Three proposed lower bounds for three attracting masses, 1, 3 and 7

In the 3D continuum (ħ = 1), three particles with masses 1, 3 and 7 have
H = p₁²/2 + p₂²/6 + p₃²/14 − 2/r₁₂ − 3/r₁₃ − 2/r₂₃.
E is the bottom of the spectrum at zero total momentum.
Test these claims.
(a) E is concave in the inverse masses and couplings, so they may be replaced by their means, 31/63 and 7/3. Hall and Post's bound then gives E ≥ −(9/8)·(7/3)²/(31/63).
(b) Replace each −g/r by its tangent in r², −3g/(2d) + gr²/(2d³), with g/d³ = 2mᵢmⱼ. All six modes then have frequency √22, so E ≥ 3√22 − 1.5·(24^(1/3) + 126^(1/3) + 168^(1/3)).
(c) Give the pairs 4/11, 8/11 and 10/11 of their own relative kinetic energy, which divides their ground states by those numbers: E ≥ −(3/2)/(4/11) − (63/16)/(8/11) − 4.2/(10/11).

Final and intermediate bounds are rounded outwards (lower ones down, upper ones up) unless marked otherwise, with their coefficients rounded in the safe direction. Gaps come from the printed bounds.

1. A trial state. Any state's mean energy bounds E from above. Put r₁₂ = x + y, r₁₃ = x + z, r₂₃ = y + z, with volume r₁₂r₁₃r₂₃ dx dy dz. For the weight exp(−αx − βy − γz), let Π = αβγ. In units of 1/Π³, the overlap (the integral of 1) is 2(α + β + γ)(αβ + αγ + βγ) − 4Π, and the integral of 1/r₁₂ is 2α²β² + (α + β + γ)Π. By parts, ψ = e^(−F) has ⟨p²⟩ = ⟨∇²F⟩/2. Take ψ = exp(−r₁₂ − 2r₁₃ − 7r₂₃/2).
ψ² has (α, β, γ) = (6, 9, 11), Π = 594 and overlap 2·26·219 − 4·594 = 9012. 1/r₁₂ gives 2·54² + 15444 = 21276, 1/r₁₃ gives 2·66² + 15444 = 24156 and 1/r₂₃ gives 2·99² + 15444 = 35046.
Then p₁² gives 21276 + 2·24156 = 69588, p₂² gives 21276 + (7/2)·35046 = 143937 and p₃² gives 2·24156 + (7/2)·35046 = 170973. The kinetic energy is (1/2)·69588 + (1/6)·143937 + (1/14)·170973 = 496971/7 and the net attraction is 2·21276 + 3·24156 + 2·35046 = 185112.
Multiplying the exponents by λ gives ⟨H⟩ ≤ 7.8780λ² − 20.540λ. At λ ≈ 1.304, E ≤ −20.540²/(4·7.8780) ≤ −13.38.

2. A bound that holds. Each of these momenta is conjugate to its pair's separation, and is squared using p₁ + p₂ + p₃ = 0:
k₁₂ = 0.7p₁ − 0.3p₂, k₁₂² = 0.7p₁² + 0.3p₂² − 0.21p₃²
k₁₃ = 0.8p₁ − p₃/5, k₁₃² = 0.8p₁² − 0.16p₂² + p₃²/5
k₂₃ = 3p₂/4 − p₃/4, k₂₃² = −3p₁²/16 + 3p₂²/4 + p₃²/4
The kinetic energy is at least 0.289k₁₂² + 0.416k₁₃² + 0.195k₂₃², term by term:
p₁²: 0.7·0.289 + 0.8·0.416 − (3/16)·0.195 ≤ 1/2
p₂²: 0.3·0.289 − 0.16·0.416 + (3/4)·0.195 ≤ 1/6
p₃²: −0.21·0.289 + 0.2·0.416 + (1/4)·0.195 ≤ 1/14
As ak² − g/r ≥ −g²/(4a), E ≥ −(4/0.289 + 9/0.416 + 4/0.195)/4 ≥ −14.00.

3. The claims.
(a) comes to −12.45 (rounded down), and is false: the trial state lies at least 0.93 below it. Concavity runs the other way: the symmetric system is the mean of the six relabellings of this one, so its energy is at least E.
(b) comes to −6.06 (rounded down), and is false: the trial state lies at least 7.32 below it. −1/r is concave in r², so its tangents lie above it, and the number is an upper bound.
(c) comes to −14.16 (rounded down), and is sound. At zero total momentum the pairs' kinetic energies add up to the total with the weights (mᵢ + mⱼ)/11, which are 4/11, 8/11 and 10/11.

Result: −14.00 ≤ E ≤ −13.38. Relative to the trial state's total binding, 13.38, the gaps are 4.6% (shared kinetic energy) and 5.8% (claim (c)).